Density-matrix conditions for a 12-site piece of the triangular lattice in the Hubbard model

The sites, with one orbital each, lie on a triangular grid:

           1           2
 3   4   5       6   7   8
   9      10  11      12

The 14 nearest-neighbour bonds are 3–4–5, 6–7–8, 10–11, 1–5, 2–7, 2–8, 3–9, 4–9, 5–10, 6–11, 7–12 and 8–12. The Hamiltonian is H = −t Σ hᵢⱼ + U Σ nᵢ↑nᵢ↓, where hᵢⱼ = Σσ (c†ᵢσ cⱼσ + h.c.) hops along a bond. Here t = 1 and U = 3, so energies are in units of t.

We bound E₀, the lowest energy of this finite lattice model with six electrons and any spin, by minimizing ⟨H⟩ under conditions that every two-electron density matrix obeys. The dual solutions are verified in interval arithmetic.

Bounds are rounded outwards (lower ones down, upper ones up). Gaps, gains and their percentages come from the printed numbers, and those marked ≤ are rounded up.

The one-electron levels are −2.711, −2.301, −1.611, −1.027, −0.139, 0, 0.544, 1 (twice), 1.384, 1.811 and 2.050, so six free electrons close a shell below a gap of 0.584. The best determinant found, which breaks spin symmetry with |n↑ − n↓| up to 0.39, gives E₀ ≤ −10.8679 and a Lanczos vector of spin 0 over 48,400 determinants gives E₀ ≤ −11.5067, a correlation energy of 0.6388.

Averaged over spin rotations and the four permutations of the sites that preserve H, the one- and two-electron density matrices have 2967 distinct entries, which fix ⟨H⟩ and are tied by ⟨Σnᵢ⟩ = 6 and ⟨c†c(Σnᵢ − 6)⟩ = 0. Condition D asks for ⟨A†A⟩ ≥ 0 for every combination A of products cc, which gives blocks of 78 singlet and 66 triplet pairs. Alone, it lets all 15 electron pairs take the ground state of two electrons with the one-body terms divided by 5. That energy is at least −1.0027 for a singlet and −1.0023 for a triplet, so E₀ ≥ 15×(−1.0027) = −15.0405. This puts 3.45 electrons in one orbital.

Q does the same for c†c†, and G for c†c less a constant, with 144 charge and 144 spin operators. T1 and T2 ask for ⟨A†A + AA†⟩ ≥ 0 with A made of ccc or of c†cc, in which three-electron terms cancel. Here their terms lie on at most two sites or on one of the 16 connected triples. Symmetry splits the blocks further.

conditions | largest block | seconds | E₀ ≥ | gap/correlation energy
DQ | 57 | 12 | −12.303 | 125%
DG | 102 | 20 | −11.5731 | 10%
DQG | 102 | 22 | −11.5500 | 6.8%
DQG + T1 | 115 | 25 | −11.5481 | 6.5%
DQG + T2 terms within a bond | 102 | 24 | −11.5498 | 6.7%
DQG + T2 terms on any two sites | 286 | 34 | −11.5399 | 5.2%
DQG + T1 + T2 | 355 | 47 | −11.5252 | 2.9%

The optima found violate the missing conditions by these lowest eigenvalues, for A with a unit vector of coefficients over distinct products of spin orbitals.

optimum | Q (singlet, triplet) | G (charge, spin) | T1 (spin ½, 3/2) | T2 (spin ½, 3/2)
D | −2.0, −2.0 | −5.9, −6.9 | −1.9, −0.51 | −3.0, −2.7
DQ | imposed | −0.079, −0.16 | −0.021, −0.0099 | −0.15, −0.16
DG | −0.048, ≥ 0 | imposed | −0.021, ≥ 0 | −0.018, −0.0041
DQG | imposed | imposed | −0.0019, ≥ 0 | −0.0054, −0.0018
DQG + T1 | imposed | imposed | imposed | −0.0052, −0.0018

A most violated T2 operator at the DQG optimum has 5%, 70% and 25% of its weight on one, two and three sites. Of the 0.0248 that T1 and T2 gain together, T1 alone brings 8% and T2 within bonds 1%. Taking one block out of DQG lowers its unrounded bound by 0.545 for D's singlets, 0.251 for G's spin block, 0.023 for Q's singlets, 0.016 for G's charge block and 0.008 for D's triplets, and by under 0.001 for Q's triplets. Some of the uncertified optimal moments compare with the symmetry-averaged trial state's as follows.

moment | DQ | DQG | all five | trial state
⟨n₁⟩ | 0.195 | 0.231 | 0.238 | 0.233
⟨n₂⟩ | 0.387 | 0.382 | 0.382 | 0.382
⟨n₃⟩ | 0.583 | 0.576 | 0.581 | 0.587
⟨n₄⟩ | 0.666 | 0.660 | 0.661 | 0.665
⟨n₅⟩ | 0.561 | 0.568 | 0.566 | 0.562
⟨n₁↑n₁↓⟩ | 0.0003 | 0.002 | 0.002 | 0.003
⟨n₂↑n₂↓⟩ | 0.002 | 0.016 | 0.016 | 0.016
⟨n₃↑n₃↓⟩ | 0.013 | 0.038 | 0.040 | 0.042
⟨n₄↑n₄↓⟩ | 0.024 | 0.060 | 0.062 | 0.064
⟨n₅↑n₅↓⟩ | 0.011 | 0.033 | 0.036 | 0.037
⟨h₁₅⟩ | 0.637 | 0.693 | 0.700 | 0.693
⟨h₂₇⟩ | 0.915 | 0.916 | 0.917 | 0.919
⟨h₂₈⟩ | 0.894 | 0.889 | 0.890 | 0.891
⟨h₃₄⟩ | 1.136 | 1.123 | 1.133 | 1.144
⟨h₃₉⟩ | 1.109 | 1.099 | 1.109 | 1.121
⟨S₁·S₅⟩ | −0.037 | −0.034 | −0.036 | −0.036
⟨S₂·S₇⟩ | −0.139 | −0.095 | −0.094 | −0.095
⟨S₂·S₈⟩ | −0.119 | −0.086 | −0.086 | −0.086
⟨S₃·S₄⟩ | −0.251 | −0.167 | −0.168 | −0.171
natural occupation 2 | 1.963 | 1.940 | 1.938 | 1.937
natural occupation 3 | 1.854 | 1.821 | 1.840 | 1.863
natural occupation 4 | 0.044 | 0.118 | 0.112 | 0.098
natural occupation 5 | 0.036 | 0.039 | 0.035 | 0.033

As the electron number N varies, the first three rungs give these lower bounds.

N | best determinant | trial spin | E₀ ≤ | DQ | DG | DQG | last gap/correlation energy
2 | −5.01425 | 0 | −5.02685 | −5.02686 | −5.02686 | −5.02686 | ≤0.08%
3 | −7.05443 | 1/2 | −7.21656 | −7.296 | −7.22444 | −7.21750 | 0.58%
4 | −8.7844 | 0 | −9.1250 | −9.386 | −9.1300 | −9.1281 | 0.91%
5 | −10.040 | 1/2 | −10.456 | −10.948 | −10.509 | −10.492 | 8.7%
6 | −10.8679 | 0 | −11.5067 | −12.303 | −11.5731 | −11.5500 | 6.8%
7 | −11.302 | 1/2 | −12.044 | −13.200 | −12.196 | −12.147 | 14%
8 | −11.181 | 0 | −12.213 | −13.770 | −12.442 | −12.352 | 13%